Sums of squares for the chain of Heisenberg dimers with Ising links in a field

Each cell n ∈ ℤ has two spins ½, with Pauli matrices (Xₙ, Yₙ, Zₙ) and (X′ₙ, Y′ₙ, Z′ₙ), and

H = Σₙ [XₙX′ₙ + YₙY′ₙ + ZₙZ′ₙ + 0.5 X′ₙXₙ₊₁ − Zₙ − Z′ₙ].

Bound the ground-state energy per cell, e, by writing H as a constant plus squares.

Bounds are rounded outwards (lower ones down, upper ones up), but values after ≈ are rounded to the nearest. Gaps come from the printed numbers, unless stated otherwise.

Term by term, e ≥ −5.5. Anticommuting terms do better: (X₁X′₁ − Z₁)² = 2 and (Y₁Y′₁ + 0.5X′₁X₂ − Z′₁)² = 2.25, which leaves Z₁Z′₁, so e ≥ −√2 − 1.5 − 1 ≥ −3.915.

A square A†A has a nonnegative mean, and a Pauli string's lies in [−1, 1]. Write ≃ for equality once summed over translates.
A = 2 − 2Z₂ − 2Z′₂ − iX′₁Y₂ + 2Y₂Y′₂ has A†A = 17 − 8Z₂ − 8Z′₂ + 4X′₁X₂ + 8Y₂Y′₂ + 8Z₂Z′₂ ≃ 17 − 8Z₁ − 8Z′₁ + 8Y₁Y′₁ + 8Z₁Z′₁ + 4X′₁X₂.
The summand of H is then ≃ 0.125 A†A − 2.125 + X₁X′₁, so e ≥ −2.125 − 1 = −3.125.

A better choice:
B = 12 + 4X′₁X₂ + 11Y₂Y′₂ has B†B = 281 + 96X′₁X₂ + 264Y₂Y′₂ ≃ 281 + 264Y₁Y′₁ + 96X′₁X₂.
C = 6 + 5Y₁Y′₁ + Z₁Z′₁ + 2X′₁X₂ has C†C = 66 − 10X₁X′₁ + 60Y₁Y′₁ + 12Z₁Z′₁ + 24X′₁X₂.
D = 2 − 3Z₁ − 3Z′₁ − 4Y₁Y′₁ + 6Z₁Z′₁ has D†D = 74 − 48Z₁ − 48Z′₁ + 48X₁X′₁ − 16Y₁Y′₁ + 42Z₁Z′₁.
The summand of H is then ≃ (1/384) B†B + (1/96) C†C + (1/48) D†D − 379/128 + (5/48) X₁X′₁ + (1/48) Y₁Y′₁, so e ≥ −379/128 − 5/48 − 1/48 = −395/128 ≈ −3.0859.

Matrix-product states of bond dimension χ give e ≤ −3.0362 (χ = 2) and −3.03672 (χ = 4 to 32). From its unrounded means, the best has ⟨B†B⟩ = 9.01, ⟨C†C⟩ = 2.15 and ⟨D†D⟩ = 0.13. With their weights these contribute 0.0235 + 0.0224 + 0.0027 = 0.0486 to its excess of about 0.0492 over −395/128, and the leftover strings the rest. The best product state found has −1.90000, which puts the correlation energy at about 1.13672. Gaps to −3.03672 below are fractions of that.

A semidefinite program finds the best squares built from all strings, of limited length, in a window of sites (ordered 1, 1′, 2, …), with leftover terms of H bounded by their size:

most factors | most sites spanned | window | strings | e ≥ | gap | time
1 | 1 | 4 | 13 | −3.50001 | 41% | 0.02 s
1 | 1 | 12 | 37 | −3.50001 | 41% | 0.02 s
2 | 2 | 4 | 40 | −3.072 | 3.1% | 0.02 s
2 | 2 | 10 | 112 | −3.03766 | 0.083% | 0.2 s
2 | 3 | 6 | 100 | −3.0423 | 0.49% | 0.1 s
3 | 3 | 4 | 112 | −3.072 | 3.1% | 0.07 s
3 | 3 | 6 | 208 | −3.0423 | 0.49% | 0.8 s
2 | 3 | 10 | 184 | −3.03732 | 0.053% | 1 s
3 | 4 | 6 | 397 | −3.0423 | 0.49% | 3 s

So −3.03732 ≤ e ≤ −3.03672. The lower bound comes from the row (2, 3, 10), by a separate certificate that is not printed. The row (2, 2, 10) falls from −3.03766 to −3.055 when the squares may not use X′ₙ anywhere, −3.055 without Xₙ, −3.03771 without XₙZ′ₙ, −3.03771 without ZₙX′ₙ, −3.03769 without Y′ₙ and −3.03769 without Yₙ. Dropping YₙZ′ₙ or ZₙY′ₙ alone widens its unrounded gap by under 3%. Other strings, which it uses no more than these, were not tested.

uncertified mean | best row's optimum | trial state
XₙX′ₙ | −0.998 | −0.998
YₙY′ₙ | −0.975 | −0.976
ZₙZ′ₙ | −0.973 | −0.974
X′ₙXₙ₊₁ | −0.153 | −0.148
Zₙ | 0.008 | 0.007
Z′ₙ | 0.008 | 0.007